Power iteration with two-sided bounds for Rydberg atoms with blockade on a square with a triangular roof

The bonds ⟨ij⟩ are 1–2, 1–4, 1–5, 2–3, 2–5, 3–4. Each atom is 0 or 1 (excited, at energy δ), and bonded atoms are never both excited. Each allowed flip has amplitude −g. Enclose the lowest eigenvalue E₀ for
  (a) g = 1; δ = −3
  (b) g = 1; δ = 0
  (c) g = 1 on sites 3, 4 and 3 elsewhere; δ = −1 on sites 1, 2 and 0 elsewhere
  (d) g = 3; δ = −4

Bounds are rounded outwards (lower ones down, upper ones up). Percentages come from the rounded numbers as printed.

(a) No off-diagonal element is positive, so by Perron–Frobenius some ground state is nonnegative and has every symmetry. Up to the site permutation (1 2)(3 4), the amplitudes (with their weights) are ψ₁ on 00000 (1), ψ₂ on 10000 (2), ψ₃ on 00100 (2), ψ₄ on 00001 (1), ψ₅ on 10100 (2), ψ₆ on 00101 (2). The weight w counts the configurations that share an amplitude. H is symmetric for the squared norm Σ wψ², and ⟨H⟩ = Σ wψ(Hψ)/Σ wψ². On the amplitudes, H acts as
  (Hψ)₁ = −2ψ₂ − 2ψ₃ − ψ₄
  (Hψ)₂ = −ψ₁ − 3ψ₂ − ψ₅
  (Hψ)₃ = −ψ₁ − 3ψ₃ − ψ₅ − ψ₆
  (Hψ)₄ = −ψ₁ − 3ψ₄ − 2ψ₆
  (Hψ)₅ = −ψ₂ − ψ₃ − 6ψ₅
  (Hψ)₆ = −ψ₃ − ψ₄ − 6ψ₆

For any positive ψ, E₀ lies between the least and the greatest ratio Hψ/ψ (Collatz–Wielandt), taken entry by entry. A well-chosen constant minus H amplifies the ground state. Apply −2 − H repeatedly, removing common factors. Each row gives valid bounds, rounded outwards, with the first entry that sets each, and the best are kept:
ψ | Hψ | least ratio | greatest ratio
(1, 1, 1, 1, 1, 1) | (−5, −5, −6, −6, −8, −8) | −8.0000 (ψ₅) | −5.0000 (ψ₁)
(3, 3, 4, 4, 6, 6) | (−18, −18, −27, −27, −43, −44) | −7.3334 (ψ₆) | −6.0000 (ψ₁)
(12, 12, 19, 19, 31, 32) | (−81, −79, −132, −133, −217, −230) | −7.1875 (ψ₆) | −6.5833 (ψ₂)
(57, 55, 94, 95, 155, 166) | (−393, −377, −660, −674, −1079, −1185) | −7.1386 (ψ₆) | −6.8545 (ψ₂)
(279, 267, 472, 484, 769, 853) | (−1962, −1849, −3317, −3437, −5353, −6074) | −7.1208 (ψ₆) | −6.9250 (ψ₂)
The last ψ has ⟨H⟩ = −24924678/3538183 ≤ −7.0444.

Hence −7.1208 ≤ E₀ ≤ −7.0444, a gap of 7.3% of the trial energy's depth below the best unsymmetrized configuration (at −6). Numerically (uncertified) E₀ ≈ −7.0532, so the lower bound has 88% of the slack.

(b) Now
  (Hψ)₁ = −2ψ₂ − 2ψ₃ − ψ₄
  (Hψ)₂ = −ψ₁ − ψ₅
  (Hψ)₃ = −ψ₁ − ψ₅ − ψ₆
  (Hψ)₄ = −ψ₁ − 2ψ₆
  (Hψ)₅ = −ψ₂ − ψ₃
  (Hψ)₆ = −ψ₃ − ψ₄

Apply 1 − H repeatedly:
ψ | Hψ | least ratio | greatest ratio
(1, 1, 1, 1, 1, 1) | (−5, −2, −3, −3, −2, −2) | −5.0000 (ψ₁) | −2.0000 (ψ₂)
(6, 3, 4, 4, 3, 3) | (−18, −9, −12, −12, −7, −8) | −3.0000 (ψ₁) | −2.3333 (ψ₅)
(24, 12, 16, 16, 10, 11) | (−72, −34, −45, −46, −28, −32) | −3.0000 (ψ₁) | −2.8000 (ψ₅)
(96, 46, 61, 62, 38, 43) | (−276, −134, −177, −182, −107, −123) | −2.9355 (ψ₄) | −2.8157 (ψ₅)
(372, 180, 238, 244, 145, 166) | (−1080, −517, −683, −704, −418, −482) | −2.9037 (ψ₆) | −2.8697 (ψ₃)
The last ψ has ⟨H⟩ = −1366008/473170 ≤ −2.8869.

Hence −2.9037 ≤ E₀ ≤ −2.8869, a gap of 0.58% of the trial energy's depth below the best unsymmetrized configuration (at 0). Numerically E₀ ≈ −2.8870, so the lower bound has over 99% of the slack.

(c) Now
  (Hψ)₁ = −6ψ₂ − 2ψ₃ − 3ψ₄
  (Hψ)₂ = −3ψ₁ − ψ₂ − ψ₅
  (Hψ)₃ = −ψ₁ − 3ψ₅ − 3ψ₆
  (Hψ)₄ = −3ψ₁ − 2ψ₆
  (Hψ)₅ = −ψ₂ − 3ψ₃ − ψ₅
  (Hψ)₆ = −3ψ₃ − ψ₄

Apply 3 − H repeatedly:
ψ | Hψ | least ratio | greatest ratio
(1, 1, 1, 1, 1, 1) | (−11, −5, −7, −5, −5, −4) | −11.0000 (ψ₁) | −4.0000 (ψ₆)
(14, 8, 10, 8, 8, 7) | (−92, −58, −59, −56, −46, −38) | −7.2500 (ψ₂) | −5.4285 (ψ₆)
(134, 82, 89, 80, 70, 59) | (−910, −554, −521, −520, −419, −347) | −6.7911 (ψ₁) | −5.8539 (ψ₃)
The last ψ has ⟨H⟩ = (−121940 − 90856 − 92738 − 41600 − 58660 − 40946)/(17956 + 13448 + 15842 + 6400 + 9800 + 6962) ≤ −6.3450.

Hence −6.7911 ≤ E₀ ≤ −6.3450, a gap of 8.3% of the trial energy's depth below the best unsymmetrized configuration (at −1). Numerically E₀ ≈ −6.4114, so the lower bound has 85% of the slack.

(d) Now
  (Hψ)₁ = −6ψ₂ − 6ψ₃ − 3ψ₄
  (Hψ)₂ = −3ψ₁ − 4ψ₂ − 3ψ₅
  (Hψ)₃ = −3ψ₁ − 4ψ₃ − 3ψ₅ − 3ψ₆
  (Hψ)₄ = −3ψ₁ − 4ψ₄ − 6ψ₆
  (Hψ)₅ = −3ψ₂ − 3ψ₃ − 8ψ₅
  (Hψ)₆ = −3ψ₃ − 3ψ₄ − 8ψ₆

Apply −H repeatedly:
ψ | Hψ | least ratio | greatest ratio
(1, 1, 1, 1, 1, 1) | (−15, −10, −13, −13, −14, −14) | −15.0000 (ψ₁) | −10.0000 (ψ₂)
(15, 10, 13, 13, 14, 14) | (−177, −127, −181, −181, −181, −190) | −13.9231 (ψ₃) | −11.8000 (ψ₁)
(177, 127, 181, 181, 181, 190) | (−2391, −1582, −2368, −2395, −2372, −2606) | −13.7158 (ψ₆) | −12.4566 (ψ₂)
The last ψ has ⟨H⟩ = (−423207 − 401828 − 857216 − 433495 − 858664 − 990280)/(31329 + 32258 + 65522 + 32761 + 65522 + 72200) ≤ −13.2336.

Hence −13.7158 ≤ E₀ ≤ −13.2336, a gap of 9.2% of the trial energy's depth below the best unsymmetrized configuration (at −8). Numerically E₀ ≈ −13.2614, so the lower bound has 94% of the slack.